Concavity in a coupling for two bosons and an impurity on a tetrahedron

The bonds ⟨ij⟩ are 1–2, 1–3, 1–4, 2–3, 2–4, 3–4. Two bosons hop with amplitude −t and an impurity with −t′. Two bosons on one site have energy U, and each boson on the impurity's site adds V. Bound the lowest eigenvalue E(V) over the whole range given, and at its midpoint the ground-state mean O of dH/dV, which is the number of bosons on the impurity's site.
  (a) t = 1; t′ = 1; U = 2; 2 ≤ V ≤ 4
  (b) t = 2; t′ = 3; U = 2; 4 ≤ V ≤ 8
  (c) t = 2; t′ = 1; U = 4; 1 ≤ V ≤ 3
  (d) t = 3; t′ = 4; U = −2; 5 ≤ V ≤ 7

Bounds are rounded outwards (lower ones down, upper ones up). Percentages come from the rounded numbers as printed.

(a) Let ψ depend on the particles' sites, in the order named. No off-diagonal element is positive, so by Perron–Frobenius some ground state is nonnegative and has every symmetry. Up to the site permutations (1 2 3 4) and (1 2), and exchanging the bosons, the amplitudes (with their weights) are ψ₁ on [1,1,1] (4), ψ₂ on [1,1,2] (12), ψ₃ on [1,2,1] (24), ψ₄ on [1,2,3] (24). The weight w counts the configurations that share an amplitude. H is symmetric for the squared norm Σ wψ², and ⟨H⟩ = Σ wψ(Hψ)/Σ wψ². On the amplitudes, H acts as
  (Hψ)₁ = (2 + 2V)ψ₁ − 3ψ₂ − 6ψ₃
  (Hψ)₂ = −ψ₁ − 2ψ₃ − 4ψ₄
  (Hψ)₃ = −ψ₁ − ψ₂ + (−3 + V)ψ₃ − 4ψ₄
  (Hψ)₄ = −2ψ₂ − 4ψ₃ − 3ψ₄

For any positive ψ, the lowest level is a weighted average of the entry-by-entry ratios Hψ/ψ, as the overlap of ψ with that nonnegative ground state shows. So the least ratio is a lower bound (Barta). Barta's bound at the two ends:
  at V = 2, ψ = (27, 41, 41, 52) gives Hψ = (−207, −317, −317, −402) and E ≥ −317/41 ≥ −7.74
  at V = 4, ψ = (16, 35, 28, 44) gives Hψ = (−113, −248, −199, −314) and E ≥ −157/22 ≥ −7.14
A minimum of linear functions is concave, so in between E lies above the chord through these bounds: E ≥ −8.34 + 0.3V.

The trial state (6, 11, 10, 14) gives
  E ≤ [−1944 − 10824 − 24720 − 34944 + (288 + 2400)V]/(144 + 1452 + 2400 + 4704) = (−72432 + 2688V)/8700,
so −7.440 ≤ E(3) ≤ −7.39. The midpoint's ground state is a trial state at both ends, so E(midpoint ± s) ≤ E(midpoint) ± sO. Thus (−7.14 + 7.39) ≤ O ≤ (−7.39 + 7.74), or 0.250 ≤ O ≤ 0.350. Numerically (uncertified) E(3) ≈ −7.399 and O ≈ 0.304, so the range is 33% of |O|.

(b) Now
  (Hψ)₁ = (2 + 2V)ψ₁ − 9ψ₂ − 12ψ₃
  (Hψ)₂ = −3ψ₁ − 4ψ₂ − 4ψ₃ − 8ψ₄
  (Hψ)₃ = −2ψ₁ − 2ψ₂ + (−7 + V)ψ₃ − 10ψ₄
  (Hψ)₄ = −4ψ₂ − 10ψ₃ − 7ψ₄

Barta's bound at the two ends:
  at V = 4, ψ = (29, 41, 38, 46) gives Hψ = (−535, −771, −714, −866) and E ≥ −433/23 ≥ −18.83
  at V = 8, ψ = (20, 38, 29, 42) gives Hψ = (−330, −664, −507, −736) and E ≥ −368/21 ≥ −17.53
The chord gives E ≥ −20.13 + 0.325V.

The trial state (4, 7, 6, 8) gives
  E ≤ [−2032 − 10752 − 20736 − 27648 + (128 + 864)V]/(64 + 588 + 864 + 1536) = (−61168 + 992V)/3052,
so −18.180 ≤ E(6) ≤ −18.09. The ends then give (−17.53 + 18.09)/2 ≤ O ≤ (−18.09 + 18.83)/2, or 0.280 ≤ O ≤ 0.370. Numerically E(6) ≈ −18.095 and O ≈ 0.328, so the range is 27% of |O|.

(c) Now
  (Hψ)₁ = (4 + 2V)ψ₁ − 3ψ₂ − 12ψ₃
  (Hψ)₂ = −ψ₁ + 2ψ₂ − 4ψ₃ − 8ψ₄
  (Hψ)₃ = −2ψ₁ − 2ψ₂ + (−5 + V)ψ₃ − 6ψ₄
  (Hψ)₄ = −4ψ₂ − 6ψ₃ − 5ψ₄

Barta's bound at the two ends:
  at V = 1, ψ = (36, 41, 48, 52) gives Hψ = (−483, −562, −658, −712) and E ≥ −329/24 ≥ −13.71
  at V = 3, ψ = (25, 38, 38, 48) gives Hψ = (−320, −485, −490, −620) and E ≥ −155/12 ≥ −12.92
The chord gives E ≥ −14.105 + 0.395V.

The trial state (8, 11, 12, 14) gives
  E ≤ [−4640 − 19272 − 52416 − 62496 + (512 + 3456)V]/(256 + 1452 + 3456 + 4704) = (−138824 + 3968V)/9868,
so −13.315 ≤ E(2) ≤ −13.26. The ends then give (−12.92 + 13.26) ≤ O ≤ (−13.26 + 13.71), or 0.340 ≤ O ≤ 0.450. Numerically E(2) ≈ −13.265 and O ≈ 0.403, so the range is 27% of |O|.

(d) Now
  (Hψ)₁ = (−2 + 2V)ψ₁ − 12ψ₂ − 18ψ₃
  (Hψ)₂ = −4ψ₁ − 10ψ₂ − 6ψ₃ − 12ψ₄
  (Hψ)₃ = −3ψ₁ − 3ψ₂ + (−10 + V)ψ₃ − 14ψ₄
  (Hψ)₄ = −6ψ₂ − 14ψ₃ − 10ψ₄

Barta's bound at the two ends:
  at V = 5, ψ = (39, 55, 42, 50) gives Hψ = (−1104, −1558, −1192, −1418) and E ≥ −596/21 ≥ −28.39
  at V = 7, ψ = (33, 52, 37, 47) gives Hψ = (−894, −1438, −1024, −1300) and E ≥ −1024/37 ≥ −27.68
The chord gives E ≥ −30.165 + 0.355V.

The trial state (8, 12, 9, 11) gives
  E ≤ [−10304 − 48672 − 65664 − 81312 + (512 + 1944)V]/(256 + 1728 + 1944 + 2904) = (−205952 + 2456V)/6832,
so −28.035 ≤ E(6) ≤ −27.98. The ends then give (−27.68 + 27.98) ≤ O ≤ (−27.98 + 28.39), or 0.300 ≤ O ≤ 0.410. Numerically E(6) ≈ −27.989 and O ≈ 0.356, so the range is 31% of |O|.